Ising model on the stuffed honeycomb lattice, with J₁, J₁′, J₂, J₂′, J₃ and J₃′

The infinite stuffed honeycomb lattice consists of the integer points (x, y), of type A where x − y is divisible by 3 and B elsewhere, with metric R² = x² + xy + y². Each site has a spin σ = ±1, and H = Σ J σᵢσⱼ, counting each pair once, with couplings labelled by symmetry class.

class | R² | example | pairs per site
1 | 1 | (0,0) to (1,0), A–B | 2
1′ | 1 | (1,0) to (0,1), B–B | 1
2 | 3 | (2,0) to (0,1), B–B | 2
2′ | 3 | (0,0) to (1,1), A–A | 1
3 | 4 | (0,0) to (2,0), A–B | 2
3′ | 4 | (−1,0) to (1,0), B–B | 1

Bound the ground-state energy per site, E₀, for (J₁, J₁′, J₂, J₂′, J₃, J₃′) = (5, 3, 5, −5, 4, 1), (12, 5, 11, 1, 12, 5) and (−20, 16, 13, 20, −7, 13).

With spatial averages C = ⟨σᵢσⱼ⟩, the energy per site is E = 2J₁C₁ + J₁′C₁′ + 2J₂C₂ + J₂′C₂′ + 2J₃C₃ + J₃′C₃′. An inequality that holds in every state of a small cluster can be averaged over all the cluster's symmetry images. That makes it a linear constraint on these moments in any configuration, periodic or not. Below, a, b, c, … are the values on a cluster's sites, in order, and brackets give the classes of their pairs. Each step adds a constraint that the last optimum violates, and minimizes E again. The steps were picked from a wider search, with the final certificate known.

For (5, 3, 5, −5, 4, 1), E = 10C₁ + 3C₁′ + 10C₂ − 5C₂′ + 8C₃ + C₃′. Term by term, E ≥ −37 at the moments (C₁, C₁′, C₂, C₂′, C₃, C₃′) = (−1, −1, −1, 1, −1, −1).
On the right triangle a (0,0), b (2,0), c (0,1) [ac in class 1; bc in 2; ab in 3], ⟨(a+b+c)²⟩ = 3 + 2C₁ + 2C₂ + 2C₃ ≥ 1, as the sum is odd, so L₁ = 1 + C₁ + C₂ + C₃ ≥ 0. It was −2 at the last optimum; now linear programming gives E ≥ −21 at (−1, −1, −1, 1, 1, −1).
On the triangle a (−1,0), b (0,0), c (0,1) [ab, bc in 1; ac in 2], (a+b+c)² ≥ 1 gives L₂ = 1 + 2C₁ + C₂ ≥ 0. It was −2; now E ≥ −19 at (0, −1, −1, 1, 0, −1).
On (2,0), (0,1), (1,2) [all pairs in class 2], (a+b+c)² ≥ 1 gives L₃ = 1 + 3C₂ ≥ 0. It was −2; now E ≥ −55/3 at (−1/3, −1, −1/3, 1, −1/3, −1).
On (0,0), (1,0), (2,0) [ab in 1; bc in 1′; ac in 3], (a+b+c)² ≥ 1 gives L₄ = 1 + C₁ + C₁′ + C₃ ≥ 0. It was −2/3; now E ≥ −49/3 at (−1/3, −1/3, −1/3, 1, −1/3, −1).
On (0,0), (2,0), (0,2) [ab, ac in 3; bc in 3′], (a+b+c)² ≥ 1 gives L₅ = 1 + 2C₃ + C₃′ ≥ 0. It was −2/3; now E ≥ −47/3 at (−1/3, −1/3, −1/3, 1, −1/3, −1/3).
On a (1,−1), b (0,0), c (1,0), d (2,0), e (0,1) [ab, bc, be in 1; ac, cd, ce in 1′; ad, ae, de in 2; bd in 3], ⟨(a+b+c+d+e)²⟩ = 5 + 6C₁ + 6C₁′ + 6C₂ + 2C₃ ≥ 1, so L₆ = 2 + 3C₁ + 3C₁′ + 3C₂ + C₃ ≥ 0. It was −4/3; now E ≥ −43/3 at (−1/3, 1/9, −1/3, 1, −1/3, −1/3).
On a (1,−1), b (−1,0), c (0,0), d (1,0), e (0,1) [ac, bc, cd, ce in 1; ad, de in 1′; ab, ae, be in 2; bd in 3′], ⟨(a+b+c+d+e)²⟩ = 5 + 8C₁ + 4C₁′ + 6C₂ + 2C₃′ ≥ 1, so L₇ = 2 + 4C₁ + 2C₁′ + 3C₂ + C₃′ ≥ 0. It was −4/9; now E ≥ −99/7 at (−5/21, 1/21, −1/3, 1, −3/7, −1/7).
On (0,0), (2,0), (1,1) [bc in 1; ac in 2′; ab in 3], (a+b−c)² ≥ 1 gives L₈ = 1 − C₁ − C₂′ + C₃ ≥ 0. It was −4/21; now E ≥ −14 at (−1/2, 0, 0, 1, −1/2, 0).
On a (1,0), b (2,0), c (0,1), d (1,1), e (2,1), f (0,2) [ad, bd, cd, de, df in 1; ab, ac, be, cf in 1′; ae, af, bc, ef in 2; bf, ce in 3′], ⟨(a+b+c+2d+e+f)²⟩ = 9 + 20C₁ + 8C₁′ + 8C₂ + 4C₃′ ≥ 1, so L₉ = 2 + 5C₁ + 2C₁′ + 2C₂ + C₃′ ≥ 0. It was −1/2; now E ≥ −125/9 at (−1/3, 1/9, −1/3, 1, −1/3, 1/9).
The certificate is E + 125/9 = (56/9)L₁ + (1/3)L₆ + (7/9)L₇ + (13/9)L₈ + (2/9)L₉ + (32/9)(1 − C₂′), in which no term is negative. From above, a search of periodic cells suggests σ = −1 only at (1,0), (2,0), (0,1), (0,2), with periods (3,0), (0,3) (9-site √3×√3 cell). Per cell 12 of 18, 4 of 9, 12 of 18, 0 of 9, 12 of 18 and 4 of 9 pairs are antiparallel, which matches the optimum, so E₀ = −125/9.
Relative to the ordering energy (a uniformly random configuration’s energy minus this one’s), 125/9, the gap went 166%, 51%, 37%, 32%, 18%, 13%, 3.2%, 1.8%, 0.80%, 0, and dropping one constraint reopens it to 3.2% (L₁), 3.2% (L₆), 1.8% (L₈) or 0.80% (L₉). Dropping just L₇ costs nothing. For general couplings the multipliers are (6J₁ − 7J₁′ + 6J₂ + 6J₃ − 7J₃′)/9 on L₁, (J₁′ − 2J₃′)/3 on L₆, (12J₂ + 7J₃′ − 6J₁ − 2J₁′ − 6J₃)/9 on L₇, (4J₁′ + 12J₃ + 13J₃′ − 6J₁ − 6J₂)/9 on L₈, (6J₁ + 2J₁′ − 12J₂ + 6J₃ + 2J₃′)/9 on L₉ and (6J₁ − 4J₁′ + 6J₂ − 9J₂′ − 12J₃ − 13J₃′)/9 on (1 − C₂′). Varying J₂′ alone, the proof holds for J₂′ ≤ −13/9.

For (12, 5, 11, 1, 12, 5), E = 24C₁ + 5C₁′ + 22C₂ + C₂′ + 24C₃ + 5C₃′. With L₁ to L₉, E ≥ −621/25 at (−7/25, 1/25, −7/25, −1, −11/25, −3/25).
On a (1,−1), b (0,0), c (2,0), d (0,1), e (1,1) [ab, bd, ce, de in 1; ac, ad, cd in 2; be in 2′; ae, bc in 3], ⟨(a+b+c+d+e)²⟩ = 5 + 8C₁ + 6C₂ + 2C₂′ + 4C₃ ≥ 1, so L₁₀ = 2 + 4C₁ + 3C₂ + C₂′ + 2C₃ ≥ 0. It was −46/25; now E ≥ −23 at (−7/25, 1/25, −7/25, 21/25, −11/25, −3/25).
On a (2,−1), b (0,0), c (1,0), d (2,0), e (−1,1), f (0,1), g (1,1), k (2,1), l (0,2), m (1,2), add these lines, whose means follow the arrows:
  3(bc + cg + gl) + 2be + ad + dg + gk + gm − (ac + bf + fg) → 12C₁
  cd + dk + km + lm − (cf + fl) − 2ef → 0, in class 1′
  3cl + 2(ce + el) + ck + df + dm + fm + kl → 12C₂
  3bg − (ab + ag) → C₂′
  3(af + bl) + 2eg + ak + bd → 10C₃
  cm + dl + fk → 3C₃′
  am + bk + bm − al − 2ae → 0, in a further class 4, with R² = 7
Over 2¹⁰ states the least sum is −10, so L₁₁ = 10 + 12C₁ + 12C₂ + C₂′ + 10C₃ + 3C₃′ ≥ 0. It was −16/25; now E ≥ −1617/71 at (−25/71, −1/71, −9/71, 59/71, −37/71, 3/71).
On a (2,−1), b (0,0), c (1,0), d (2,0), e (3,0), f (0,1), g (2,1), k (−1,2), l (0,2), m (1,2), o (2,2), p (0,3), add:
  5(ac + ad + bc + bf + de + eg + fk + go + kl + lp + mo + mp) → 60C₁
  8(cd + cf + dg + fl + gm + lm) → 48C₁′
  8(cg + cl + df + dm + fm + gl) → 48C₂
  −2(ab + ae + bk + eo + kp + op) → −12C₂′
  7(af + ag + bd + bl + ce + ck + do + em + fp + gp + km + lo) → 84C₃
  8(cm + dl + fg) → 24C₃′
Over 2¹² states the least sum is −68, so L₁₂ = 17 + 15C₁ + 12C₁′ + 12C₂ − 3C₂′ + 21C₃ + 6C₃′ ≥ 0. It was −224/71; now E ≥ −65/3 at (−1/9, 1/9, −1/3, 5/9, −5/9, 1/9).
On a (0,−1), b (1,−1), c (2,−1), d (−1,0), e (0,0), f (1,0), g (2,0), k (−1,1), l (0,1), m (1,1), o (0,2), add:
  4fm + 3(ef + ek + mo) + 2bc + be + cg − cf − 2(el + lm) → 12C₁
  ab + ad + bf + dk − 2(fl + kl) − 3lo → −3C₁′
  4fk + 3(fo + ko) + af + ak + bd + bg + bl + dl + gl → 17C₂
  3em − cm − 2ce → 0, in class 2′
  5cl + 4km + 3eo + 2ac + bm + eg → 16C₃
  al + bk + df → 3C₃′
  2cd + am + dm − ck − 3co → 0, in class 4
Over 2¹¹ states the least sum is −15, so L₁₃ = 15 + 12C₁ − 3C₁′ + 17C₂ + 16C₃ + 3C₃′ ≥ 0. It was −8/9; now E ≥ −64/3 at (−1/2, 1/3, 0, 1, −1/2, 0).
The certificate is E + 64/3 = (1/4)L₅ + (142/59)L₁₀ + (39/236)L₁₁ + (91/177)L₁₂ + (23/59)L₁₃ + (7/236)(1 − C₂′). Take σ = −1 only at (0,0), (3,0), (0,1), (1,1), (0,3), (1,3), with periods (2,2), (−2,4) (12-site 2×2 cell). Per cell 18 of 24, 4 of 12, 12 of 24, 0 of 12, 18 of 24 and 6 of 12 pairs are antiparallel, which matches the optimum, so E₀ = −64/3.
Relative to the ordering energy, 64/3, the gap went 16%, 7.8%, 6.8%, 1.6%, 0, and dropping one constraint reopens it to 1.8% (L₅), 7.8% (L₁₀), 0.31% (L₁₁), 6.8% (L₁₂) or 1.6% (L₁₃). The simpler choice of σ = −1 only at (1,0), (2,0), (0,1), (0,2), with periods (3,0), (0,3) (9-site √3×√3 cell) has moments (−1/3, 1/9, −1/3, 1, −1/3, 1/9), so the certificate's nonzero term is L₅ = 4/9, and it lies (1/4)·(4/9) = 1/9 above the lower bound.

For (−20, 16, 13, 20, −7, 13), E = −40C₁ + 16C₁′ + 26C₂ + 20C₂′ − 14C₃ + 13C₃′. With L₁ to L₁₃, E ≥ −335/3 at (1, −1, −1/3, −1, 1, −1).
On the sites of L₂, (a−b+c)² ≥ 1 gives L₁₄ = 1 − 2C₁ + C₂ ≥ 0. It was −4/3; now E ≥ −421/5 at (2/5, −1, −1/5, −1, 1, −1).
On the sites of L₅, (b+c−a)² ≥ 1 gives L₁₅ = 1 − 2C₃ + C₃′ ≥ 0. It was −2; now E ≥ −209/3 at (4/9, −1, −1/9, −1, 0, −1).
On (2,−1), (0,0), (1,1) [all pairs in class 2′], (a+b+c)² ≥ 1 gives L₁₆ = 1 + 3C₂′ ≥ 0. It was −2; now E ≥ −169/3 at (4/9, −1, −1/9, −1/3, 0, −1).
On (1,0), (2,0), (0,1) [ab, ac in 1′; bc in 2], (a+b+c)² ≥ 1 gives L₁₇ = 1 + 2C₁′ + C₂ ≥ 0. It was −10/9; now E ≥ −149/3 at (1, −1, 1, −1/3, 0, −1).
On (−1,0), (0,0), (1,0) [ab, bc in 1; ac in 3′], (a−b+c)² ≥ 1 gives L₁₈ = 1 − 2C₁ + C₃′ ≥ 0. It was −2; now E ≥ −43 at (1/3, −1/3, −1/3, −1/3, 1/3, −1/3).
On the centred hexagon a (1,0), b (2,0), c (0,1), d (1,1), e (2,1), f (0,2), g (1,2) [ad, bd, cd, de, df, dg in 1; ab, ac, be, cf, eg, fg in 1′; ae, af, bc, bg, cg, ef in 2; ag, bf, ce in 3′], ⟨(a+b+c−d+e+f+g)²⟩ = 7 − 12C₁ + 12C₁′ + 12C₂ + 6C₃′ ≥ 1, so L₁₉ = 1 − 2C₁ + 2C₁′ + 2C₂ + C₃′ ≥ 0. It was −4/3; now E ≥ −113/3 at (1, −1, 1, −1/3, 1, 1).
On a (1,−1), b (2,−1), c (3,−1), d (0,0), e (1,0), f (2,0), g (3,0), k (−1,1), l (0,1), m (1,1), o (2,1), p (3,1), r (−1,2), s (0,2), t (1,2), u (2,2), v (−1,3), w (0,3), β (1,3), add:
  −(be + bf + de + dl + fg + go + lr + ou + rs + sw + tu + tw) − 2(ab + ad + bc + cg + dk + em + fm + gp + kr + lm + mo + ms + mt + pu + rv + uβ + vw + wβ) → −48C₁
  af + al + ce + co + ek + eo + es + fl + fp + ft + ks + lt + lv + os + oβ + pt + sβ + tv → 18C₂
  4(bm + dm + gm + mr + mu + mw) + 2(bd + bg + dr + gu + rw + uw) → 36C₂′
  −(bl + bo + df + ds + eg + er + fu + gt + lw + ow + rt + su) − 2(am + cm + km + mp + mv + mβ) → −24C₃
  ac + ak + cp + kv + pβ + vβ → 6C₃′
Over 2¹⁹ states the least sum is −28, so L₂₀ = 14 − 24C₁ + 9C₂ + 18C₂′ − 12C₃ + 3C₃′ ≥ 0. It was −16; now E ≥ −373/15 at (1/15, 1/3, −1/3, −1/3, 1/15, −13/15).
On the centred hexagon a (1,−1), b (2,−1), c (0,0), d (1,0), e (2,0), f (0,1), g (1,1) [ab, ac, bd, be, cd, cf, dg, eg, fg in 1; ad, de, df in 1′; ae, af, ef in 2; bc, bg, cg in 2′; ag, bf, ce in 3], ⟨(b+c+d+g−a−e−f)²⟩ = 7 − 6C₁ − 6C₁′ + 6C₂ + 6C₂′ − 6C₃ ≥ 1, so L₂₁ = 1 − C₁ − C₁′ + C₂ + C₂′ − C₃ ≥ 0. It was −2/15; now E ≥ −173/7 at (2/21, 5/21, −5/21, −1/3, 2/21, −17/21).
The certificate is E + 173/7 = (9/7)L₁₅ + (8/7)L₁₆ + (4/7)L₁₈ + (60/7)L₁₉ + (6/7)L₂₀ + (8/7)L₂₁. Take σ = −1 only where 2x − 5y ≡ 0, 1, 2, 3, 4, 6, 7, 10, 17, 20, 21, 23 mod 24 (24-site cell). Per cell 24 of 48, 12 of 24, 32 of 48, 16 of 24, 16 of 48 and 16 of 24 pairs are antiparallel, and the moments are (0, 0, −1/3, −1/3, 1/3, −1/3), so −173/7 ≤ E₀ ≤ −73/3. The gap, (4/7)·(2/3) = 8/21, comes from L₁₈ = 2/3. The search did not close it.
Relative to the ordering energy, 73/3, the gap went 359%, 246%, 186%, 132%, 104%, 77%, 55%, 2.2%, 1.6%, and dropping one constraint widens it to 8.0% (L₁₅), 5.2% (L₁₆), 2.2% (L₁₈), 45% (L₁₉), 55% (L₂₀) or 2.2% (L₂₁). The simpler choice of σ = −1 only where y ≡ 0, 1 mod 4 (12-site cell) has moments (1/3, 1/3, −1/3, −1/3, −1/3, −1/3), so the certificate's nonzero term is L₁₅ = 4/3, and it lies (9/7)·(4/3) = 12/7 above the lower bound.

The searches whose results were kept took 3 s.